Staging in an intercalation compound, with V₂, V₃, V₄, W and μ

Each gallery of an infinite layered host is empty or full, n = 0 or 1, and full galleries must be at least 2 apart. The energy is the sum over i of w = V₂nᵢ₋₂nᵢ + V₃nᵢ₋₃nᵢ + V₄nᵢ₋₄nᵢ + Wnᵢ₋₄nᵢ₋₂nᵢ − μnᵢ. Bound the least energy per gallery, E₀, over all sequences, for (V₂, V₃, V₄, W, μ) = (3, 4, 2, 1, 6), (3, 1, −2, 1, 6) and (3, 3, 1, 2, 7).

A sequence is a walk v → v′ on 8 states, the last four symbols, and w(x) is the cost of appending x, with × if that is forbidden. For any function u, u(v′) − u(v) telescopes, so E₀ ≥ min [w + u(v′) − u(v)] over all steps. Any cycle's mean cost is an upper bound, and the best u reaches the minimum mean cycle.

For (3, 4, 2, 1, 6), no step is cheaper than appending 1 to 0000, so E₀ ≥ −6. Howard's policy iteration chooses one step p from each state, at first the cheapest. It keeps the best cycle, reroutes the states that miss it, and solves u(v) = w − (cycle mean) + u(v′) along p. The next round takes the steps of least w + u(v′). The table gives each round's p, after rerouting, and its u.

v | w(0) | w(1) | p₁ | u₁ | p₂ | u₂
0000 | 0 | −6 | 1 | −4 | 1 | 0
0001 | 0 | × | 0 | 1 | 0 | 33/7
0010 | 0 | −3 | 1 | 0 | 1 | 24/7
0100 | 0 | −2 | 1 | 0 | 0 | 18/7
0101 | 0 | × | 0 | 2 | 0 | 36/7
1000 | 0 | −4 | 1 | −2 | 0 | 9/7
1001 | 0 | × | 0 | 1 | 0 | 33/7
1010 | 0 | 0 | 0 | 1 | 0 | 27/7

Gaps are relative to the full range of the energy per gallery, from the minimum to the maximum mean cycle, 9/7.
Round 1: repeating (10010) gives E₀ ≤ −1. A worst step, 0100 → 1000, gives E₀ ≥ −2, a gap of 78%.
Round 2: repeating (1010000) gives E₀ ≤ −9/7. Take u = u₂. Then no excess Δ = w + u(v′) − u(v) + 9/7 is negative:

v | u | Δ(0) | Δ(1)
0000 | 0 | 9/7 | 0
0001 | 33/7 | 0 | ×
0010 | 24/7 | 3/7 | 0
0100 | 18/7 | 0 | 10/7
0101 | 36/7 | 0 | ×
1000 | 9/7 | 0 | 5/7
1001 | 33/7 | 0 | ×
1010 | 27/7 | 0 | 18/7

Δ vanishes along 0101 → 1010 → 0100 → 1000 → 0000 → 0001 → 0010 → 0101, which repeats (0000101), with spacings 5 and 2, so E₀ = (V₂ − 2μ)/7 = −9/7. No other cycle ties. A cheapest fault, …(0000101) 000010000101 (0000101)…, pays 3/7 on 0010 → 0100. Now vary μ alone. As E₀ is concave, certificates at the crossings and limits (not shown) prove the whole table.

a ground state | E₀ | range
(0) | 0 | μ ≤ 0
(00001) | −μ/5 | 0 ≤ μ ≤ 5
(0000101) | (3 − 2μ)/7 | 5 ≤ μ ≤ 17/2
(00101) | (7 − 2μ)/5 | 17/2 ≤ μ ≤ 16
(01) | (6 − μ)/2 | μ ≥ 16

For (3, 1, −2, 1, 6), no step is cheaper than appending 1 to 1000, so E₀ ≥ −2 − 6 = −8.

v | w(0) | w(1) | p₁ | u₁ | p₂ | u₂
0000 | 0 | −6 | 1 | −3 | 1 | −3
0001 | 0 | × | 0 | 1 | 0 | 1
0010 | 0 | −3 | 1 | −1 | 1 | −1
0100 | 0 | −5 | 1 | −2 | 0 | −3
0101 | 0 | × | 0 | 0 | 0 | 0
1000 | 0 | −8 | 1 | −5 | 1 | −5
1001 | 0 | × | 0 | 1 | 0 | 1
1010 | 0 | −4 | 1 | −2 | 1 | −2

Gaps are relative to the full range, 2.
Round 1: repeating (01) gives E₀ ≤ −2. The worst step, 0100 → 1000, gives E₀ ≥ −5 + 2 = −3, a gap of 50%.
Round 2: repeating (01) gives E₀ ≤ −2. Take u = u₂. Then no excess Δ = w + u(v′) − u(v) + 2 is negative:

v | u | Δ(0) | Δ(1)
0000 | −3 | 2 | 0
0001 | 1 | 0 | ×
0010 | −1 | 0 | 0
0100 | −3 | 0 | 1
0101 | 0 | 0 | ×
1000 | −5 | 4 | 0
1001 | 1 | 0 | ×
1010 | −2 | 1 | 0

Δ vanishes along 0101 → 1010 → 0101, which repeats (01), which is stage 2, so E₀ = (V₂ + V₄ + W − μ)/2 = −2. The only other such cycle, (0001), shares no state with it, so there is no residual entropy. Now vary μ alone.

a ground state | E₀ | range
(0) | 0 | μ ≤ −2
(0001) | (−2 − μ)/4 | −2 ≤ μ ≤ 6
(01) | (2 − μ)/2 | μ ≥ 6

For (3, 3, 1, 2, 7), no step is cheaper than appending 1 to 0000, so E₀ ≥ −7.

v | w(0) | w(1) | p₁ | u₁ | p₂ | u₂ | p₃ | u₃
0000 | 0 | −7 | 1 | −19/2 | 1 | 0 | 1 | −16/3
0001 | 0 | × | 0 | −3 | 0 | 28/5 | 0 | 0
0010 | 0 | −4 | 1 | −7/2 | 0 | 21/5 | 1 | −5/3
0100 | 0 | −4 | 1 | −13/2 | 0 | 14/5 | 0 | −8/3
0101 | 0 | × | 0 | 0 | 0 | 28/5 | 0 | 2/3
1000 | 0 | −6 | 1 | −17/2 | 0 | 7/5 | 1 | −13/3
1001 | 0 | × | 0 | −3 | 0 | 28/5 | 0 | 0
1010 | 0 | −1 | 1 | −1/2 | 0 | 21/5 | 0 | −1

Gaps are relative to the full range, 5/3.
Round 1: repeating (01) gives E₀ ≤ −1/2. The worst step, 1010 → 0100, gives E₀ ≥ −13/2 + 1/2 = −6, a gap of 330%.
Round 2: repeating (10000) gives E₀ ≤ −7/5. The worst step, 0010 → 0101, gives E₀ ≥ −4 + 28/5 − 21/5 = −13/5, a gap of 72%.
Round 3: repeating (010001) gives E₀ ≤ −5/3. Take u = u₃. Then no excess Δ = w + u(v′) − u(v) + 5/3 is negative:

v | u | Δ(0) | Δ(1)
0000 | −16/3 | 5/3 | 0
0001 | 0 | 0 | ×
0010 | −5/3 | 2/3 | 0
0100 | −8/3 | 0 | 1/3
0101 | 2/3 | 0 | ×
1000 | −13/3 | 2/3 | 0
1001 | 0 | 0 | ×
1010 | −1 | 0 | 7/3

Δ vanishes along 0101 → 1010 → 0100 → 1000 → 0001 → 0010 → 0101, which repeats (000101), with spacings 4 and 2, so E₀ = (V₂ + V₄ − 2μ)/6 = −5/3. No other cycle ties. A cheapest fault, …(000101) 00101 (000101)…, pays 1/3 on 0100 → 1001. Now vary μ alone.

a ground state | E₀ | range
(0) | 0 | μ ≤ 0
(00001) | −μ/5 | 0 ≤ μ ≤ 5
(000101) | (2 − μ)/3 | 5 ≤ μ ≤ 8
(00101) | (6 − 2μ)/5 | 8 ≤ μ ≤ 18
(01) | (6 − μ)/2 | μ ≥ 18